Magnetization steps of spins 1 on a tetrakis hexahedron

All 14 sites have spin s = 1. H = Σ J Sᵢ·Sⱼ over 36 bonds:
J = 1 on the path 1–2–…–14, 1–4, 1–6, 1–7, 2–4, 2–7, 2–12, 2–13, 3–10, 3–12, 4–6, 4–10, 5–9, 5–10, 6–8, 6–9, 7–13, 7–14, 8–14, 9–11, 9–14, 10–12, 11–14, 12–14
Bound the lowest energy E(S) of each total spin. With M the total Sᶻ, which M are provably the ground state's in H − hM?

Bounds on E(S) are rounded outwards (lower ones down, upper ones up). Gaps, steps and percentages come from the printed numbers.

The polarized state has E(14) = 36×1 = 36. A magnon Σ uᵢS⁻ᵢ lowers this by ε if εuᵢ = Σⱼ J sⱼ(uᵢ − uⱼ). Here Σⱼ J sⱼ is 4 on {1,3,5,8,11,13} and 6 on {2,4,6,7,9,10,12,14}, which leads to ε(ε − 4)²(ε − 7)⁴(ε − 9)(ε² − 9ε + 16)³ = 0. The largest ε is 9. With each spin split into 2s spins 1/2, magnons are bosons whose hard cores and SᶻSᶻ repulsion (J > 0) only raise the energy, so E(14 − k) ≥ 36 − 9k, and ε is the saturation field. A mode with this ε has u = 1 on {2,6,10,14} and −1 on {4,7,9,12}, and 0 elsewhere.

For S = 6, split H − 3M into solvable pieces and their symmetry images, whose minima add up to a lower bound. S(A) sums the spins on the sites A. M′ is a piece's own M:
  0.25 S(1,2,4)² − 0.5M′ is least at spin 0: 0.25×0 − 0.5×0 = 0 [24 images]
Bonds in several pieces get their full J: 2×0.5 = 1 on 1–2, 2–4 (and bonds equivalent by symmetry). The pieces' fields total 4×0.5 = 2 on 1, 3, 5, 8, 11, 13; 6×0.5 = 3 on 2, 4, 6, 7, 9, 10, 12, 14. The field missing on single spins costs at most 6×1×1 = 6. Subtract the squares' s(s+1) terms, 36. The sum is −6 − 36 = −42, so at M = S, E(S) ≥ −42 + 3S.

A moment bound minimizes ⟨H⟩ requiring only ⟨O†O⟩ ≥ 0 for spin polynomials O of a given degree (at degree 3, scalars and vectors on connected sites), and that S² acts as S(S+1) in the moments used. From degree 2 it also uses two facts about a sector's lowest state: ⟨[H, Sᵢ·Sⱼ×Sₖ]⟩ = 0, and ⟨[O, [H, O]]⟩ ≥ 0 for O = Σ c Sᵢ·Sⱼ. At S = 6 the sizes are 7 (<0.1 s), 145 (0.2 s) and 1372 (4 s) moments. Certified bounds on E(S), with the pieces retuned for each S:
S | multiplets | magnons ≥ | pieces ≥ | degree 1 ≥ | degree 2 ≥ | degree 3 ≥ | trial ≤
13 | 13 | 27.000 | 27.000 | 6.631 | 26.838 | 26.999 | 27.000
12 | 91 | 18.000 | 18.000 | −0.996 | 18.430 | 18.662 | 18.670
11 | 441 | 9.000 | 9.000 | −7.873 | 10.765 | 11.033 | 11.054
10 | 1638 | 0.000 | 0.000 | −13.999 | 3.846 | 4.131 | 4.165
9 | 4914 | −9.000 | −6.000 | −19.375 | −2.327 | −2.038 | −1.988
8 | 12,285 | −18.000 | −12.000 | −24.001 | −7.751 | −7.474 | −7.404
7 | 26,091 | −27.000 | −18.000 | −27.875 | −12.428 | −12.190 | −12.095
6 | 47,619 | −36.000 | −24.000 | −30.998 | −16.349 | −16.182 | −16.102
5 | 75,075 | −45.000 | −27.000 | −33.369 | −19.361 | −19.037 | −18.856
4 | 102,102 | −54.000 | −30.000 | −34.987 | −21.573 | −21.188 | −21.000
3 | 118,482 | −63.000 | −33.000 | −35.849 | −23.052 | −22.644 | −22.447
2 | 113,841 | −72.000 | −36.000 | −35.947 | −23.799 | −23.386 | −23.182
1 | 83,097 | −81.000 | −36.000 | −35.251 | −23.817 | −23.424 | −23.216
0 | 30,537 | −90.000 | −36.000 | −33.001 | −23.119 | −22.760 | −22.568

Relative to the spectrum's width, about 36 + 23.216 = 59.216, the worst gaps to the trial energies are 114% for magnons (at S = 0), 23% for pieces (at S = 0), 34% for degree 1 (at S = 13), 1.0% for degree 2 (at S = 2) and 0.35% for degree 3 (at S = 1).

M = S is lowest wherever its trial energy − hS is below the lower bound − hS′ of every other spin S′. That proves these steps below saturation:
  M = 2 between h = −23.182 + 23.424 = 0.242 and −22.644 + 23.182 = 0.538
  M = 3 between h = −22.447 + 23.386 = 0.939 and −21.188 + 22.447 = 1.259
  M = 4 between h = −21 + 22.644 = 1.644 and −19.037 + 21 = 1.963
  M = 5 between h = −18.856 + 21.188 = 2.332 and −16.182 + 18.856 = 2.674
  M = 6 between h = −16.102 + 19.037 = 2.935 and −12.19 + 16.102 = 3.912
  M = 7 between h = −12.095 + 16.182 = 4.087 and −7.474 + 12.095 = 4.621
  M = 8 between h = −7.404 + 12.19 = 4.786 and −2.038 + 7.404 = 5.366
  M = 9 between h = −1.988 + 7.474 = 5.486 and 4.131 + 1.988 = 6.119
  M = 10 between h = 4.165 + 2.038 = 6.203 and 11.033 − 4.165 = 6.868
  M = 11 between h = 11.054 − 4.131 = 6.923 and 18.662 − 11.054 = 7.608
  M = 12 between h = 18.67 − 11.033 = 7.637 and 27 − 18.67 = 8.33
  M = 13 between h = 27 − 18.662 = 8.338 and 36 − 27 = 9
The widest of these, at 3/7 of the full M, spans 11% of the saturation field. With the upper and lower bounds swapped, the same test shows that S = 0 is never lowest at any h ≥ 0. The table leaves M = 1 undecided.